Ground state of a quantum tree with three Dirichlet ends

The wires are AB, BD of length 1; BC, CO, FO of length 2; DE, DF, FG, GH, GI, CO of length 3. On each, the Hamiltonian is −d²/dx². At an end marked O, ψ = 0. At the vertices A to I, ψ is continuous and its outgoing slopes add up to zero. Bound the lowest level λ₁.

Bounds are rounded outwards (lower ones down, upper ones up), and the tabulated energies are rounded up. Gaps come from the printed bounds.

The total length is 26, and cutting AB, DE, FG, GH or GI would isolate a part from O, so rearrangement onto an interval with one free end gives λ₁ ≥ π²/2704 ≥ 0.00365.

The torsion function w solves −w″ = 1. Its vertex values, named after the vertices, obey Σ(own − neighbour's)/ℓ = Σℓ/2, summed over a vertex's wires, of lengths ℓ:

2A − 2B = 1
−2A + 5B − C − 2D = 4
−3B + 8C = 21
−6B + 10D − 2E − 2F = 21
−2D + 2E = 9
−2D + 7F − 2G = 24
−2F + 6G − 2H − 2I = 27
−2G + 2H = 9
−2G + 2I = 9

So (A, B, C, D, E, F, G, H, I) = (1157, 1134, 546, 1313, 1520, 1160, 2195, 2402, 2402)/46.

wire | ℓ | w, with x from the first end | maximum | ∫w | ∫w²
AB | 1 | 1157/46 − x²/2 | 1157/46 at A | 24.99 | 624.3
BC | 2 | 567/23 − 124x/23 − x²/2 | 567/23 at B | 37.19 | 718.8
BD | 1 | 567/23 + 101x/23 − x²/2 | 1313/46 at D | 26.68 | 713.1
DE | 3 | 1313/46 + 3x − x²/2 | 760/23 at E | 4353/46 | 2990.4
DF | 3 | 1313/46 + 9x/23 − x²/2 | 28.62 at x = 9/23 | 3813/46 | 2293.4
FG | 3 | 580/23 + 9x − x²/2 | 2195/46 at G | 2568/23 | 4282.3
GH | 3 | 2195/46 + 3x − x²/2 | 1201/23 at H | 6999/46 | 7722.2
GI | 3 | 2195/46 + 3x − x²/2 | 1201/23 at I | 6999/46 | 7722.2
CO | 2 | 273/23 − 227x/46 − x²/2 | 273/23 at C | 12.54 | 102.1
CO | 3 | 273/23 − 113x/46 − x²/2 | 273/23 at C | 20.05 | 169.6
FO | 2 | 580/23 − 267x/23 − x²/2 | 580/23 at F | 25.88 | 441.0

For a positive function, the least value of −w″/w is a lower bound (Barta), so λ₁ ≥ 1/max w ≥ 0.01915. As a trial state, w gives λ₁ ≤ ∫w/∫w² ≈ 740.8/27779, at most 0.02667.

A bound on λ₂ comes from the trace of the Green function. Between vertices it is the inverse R of the conductance matrix, and 46R has the lower triangle

A: 142
B: 96 96
C: 36 36 48
D: 80 80 30 105
E: 80 80 30 105 243
F: 32 32 12 42 42 72
G: 32 32 12 42 42 72 210
H: 32 32 12 42 42 72 210 348
I: 32 32 12 42 42 72 210 210 348

Setting ψ = 0 at all vertices lowers no level, and reduces Σ1/λₙ by T = Σℓ(Rᵤᵤ + Rᵤᵥ + Rᵥᵥ)/3 = (334 + 360 + 281 + 1359 + 657 + 1062 + 2304 + 2304 + 96 + 144 + 144)/138 = 3015/46. It leaves the lowest levels π²/9 and π²/9. So 1/λ₁ ≤ T + 9/π², or λ₁ ≥ 0.01504, and 1/λ₂ ≤ T + 18/π² − 1/0.02667, or λ₂ ≥ 0.0334.

The energy of w is 740.8/27779 ≈ 0.02667, and its variance is 26/27779 − 0.02667² ≈ 0.000225. Temple's bound is 0.02667 − 0.000225/(0.0334 − 0.02667), which leaves nothing. Each further step solves −v″ = w and replaces w by v. The table gives its energy and variance, and Temple's bound both with λ₂ ≥ 0.0334 and with λ₂ ≥ 0.0663, which an exact count of levels proves.

step | upper | variance | lower, with 0.0334 | with 0.0663 | smaller gap/upper | time so far
1 | 0.02667 | 0.000225 | no bound | 0.02099 | 21% | <1 ms
2 | 0.02495 | 1.04×10⁻⁵ | 0.02371 | 0.02469 | 1.0% | 2 ms
3 | 0.024738 | 1.39×10⁻⁶ | 0.024577 | 0.024704 | 0.14% | 3 ms
4 | 0.0247090 | 1.928×10⁻⁷ | 0.0246868 | 0.0247043 | 0.019% | 5 ms